Exact dimer ground states of a spin-1 chain with one dimer per cell

Each cell n ∈ ℤ has spins aₙ and bₙ of length 1 (ħ = 1), in that order. With Tₙ = aₙ + bₙ,

H = D + λV, D = Σₙ 0.5 Tₙ², V = Σₙ [aₙ·Tₙ₊₁ + 2 bₙ·Tₙ₊₁ + 2 bₙ₊₁·Tₙ].

Singlets on these dimers have energy 0. Bracket the range −λ₋ ≤ λ ≤ λ₊ in which no state is lower.

Bounds are rounded outwards (lower ones down, upper ones up), but values after ≈ are rounded to the nearest. Percentages come from the printed bounds.

If C is a spin, or a sum of spins, outside a dimer of total spin T, and has length at most ℓ, then −r T²/2 ≤ C·T ≤ ℓ T²/2, with r = 1 for ℓ = ½ and ℓ + 1 otherwise, the triplet being the worst case. H ≥ 0 as long as each dimer's term in D pays for its terms in λV.

For λ > 0, the terms of V, grouped by dimer, obey (aₙ₋₁ + bₙ₋₁ + bₙ₊₁)·Tₙ + (bₙ₋₁ + bₙ₊₁)·Tₙ ≥ −(4 + 3) Tₙ²/2, so λ₊ ≥ 1/7. H is also the sum of the translates of

0.13 T₁² + 0.29 T₂² + 0.08 T₃² + λ[0.54 a₁·T₂ + 0.46 a₂·T₃ + 0.66 b₁·T₂ + 1.34 b₂·T₃ + 1.24 b₂·T₁ + 0.76 b₃·T₂],

which on a₁…b₃ first turns negative at |λ| = 0.2595 for total spin 0, 0.2149 for 1, 0.2147 for 2 and 0.2390 for 3 (and no sooner for any other), so λ₊ ≥ 0.214.

Any state with ⟨λV⟩ < 0 wins once |λ| > ⟨D⟩/|⟨V⟩|. Trial states that gained little or nothing are left out. As a product state that repeats every two cells, couple a₂ + b₄ (spin 2) with b₃ to total spin 1, pointing down, so that, for example, ⟨a₂·b₃⟩ = −3/2, ⟨aᶻ₂⟩ = −3/4 and ⟨bᶻ₃⟩ = 1/2; point a₁ up. Per cell this has ⟨D⟩ = 81/32 and ⟨V⟩ = −9, so λ₊ ≤ 9/32 ≈ 0.2813. The best state of a finite run, with singlets elsewhere, gives λ₊ ≤ 0.2605 on a₁…b₄ (total spin 1). Matrix-product states of bond dimension χ give λ₊ ≤ 2.9594/11.6619 ≤ 0.2538 (χ = 4), 2.8899/11.6086 ≤ 0.249 (χ = 8), 0.9966/4.1218 ≤ 0.2418 (χ = 16) and 0.8061/3.3619 ≤ 0.2398 (χ = 32). The shares printed above for a₁…b₃ are rounded, so its optimized bound below is higher. Sharing each term among its copies in a cluster, equally or optimally, gives these lower bounds on λ₊:

best cluster tried of each length | equal shares | optimized | short of 0.2398 by | time
a₁…b₂ | 0.179 | 0.180 | 25% | 0.03 s
b₁…b₃ | 0.145 | 0.181 | 25% | 0.05 s
a₁…b₃ | 0.187 | 0.215 | 10% | 0.09 s
a₁…a₄ | 0.187 | 0.215 | 10% | 0.3 s
a₁…b₄ | 0.195 | 0.223 | 7.0% | 5 s

So 0.223 ≤ λ₊ ≤ 0.2398. The lower bound comes from the row a₁…b₄, and the upper from the state with χ = 32, by separate certificates that are not printed.

For λ < 0, the terms of −V, grouped by dimer, obey −(aₙ₋₁ + bₙ₋₁ + bₙ₊₁)·Tₙ − (bₙ₋₁ + bₙ₊₁)·Tₙ ≥ −(3 + 2) Tₙ²/2, so λ₋ ≥ 1/5. H is also the sum of the translates of

0.25 T₁² + 0.25 T₂² + λ[a₁·T₂ + 2 b₁·T₂ + 2 b₂·T₁],

which on a₁…b₂ first turns negative at |λ| = 0.3751 for total spin 1, 0.3260 for 2, 0.3282 for 3 and 0.3000 for 4 (and no sooner for any other), so λ₋ ≥ 0.3.

As a product state that repeats every cell, point a₁, b₁ up. Per cell this has ⟨D⟩ = 3 and ⟨V⟩ = 10, so λ₋ ≤ 3/10 ≈ 0.3000. So λ₋ = 3/10 exactly.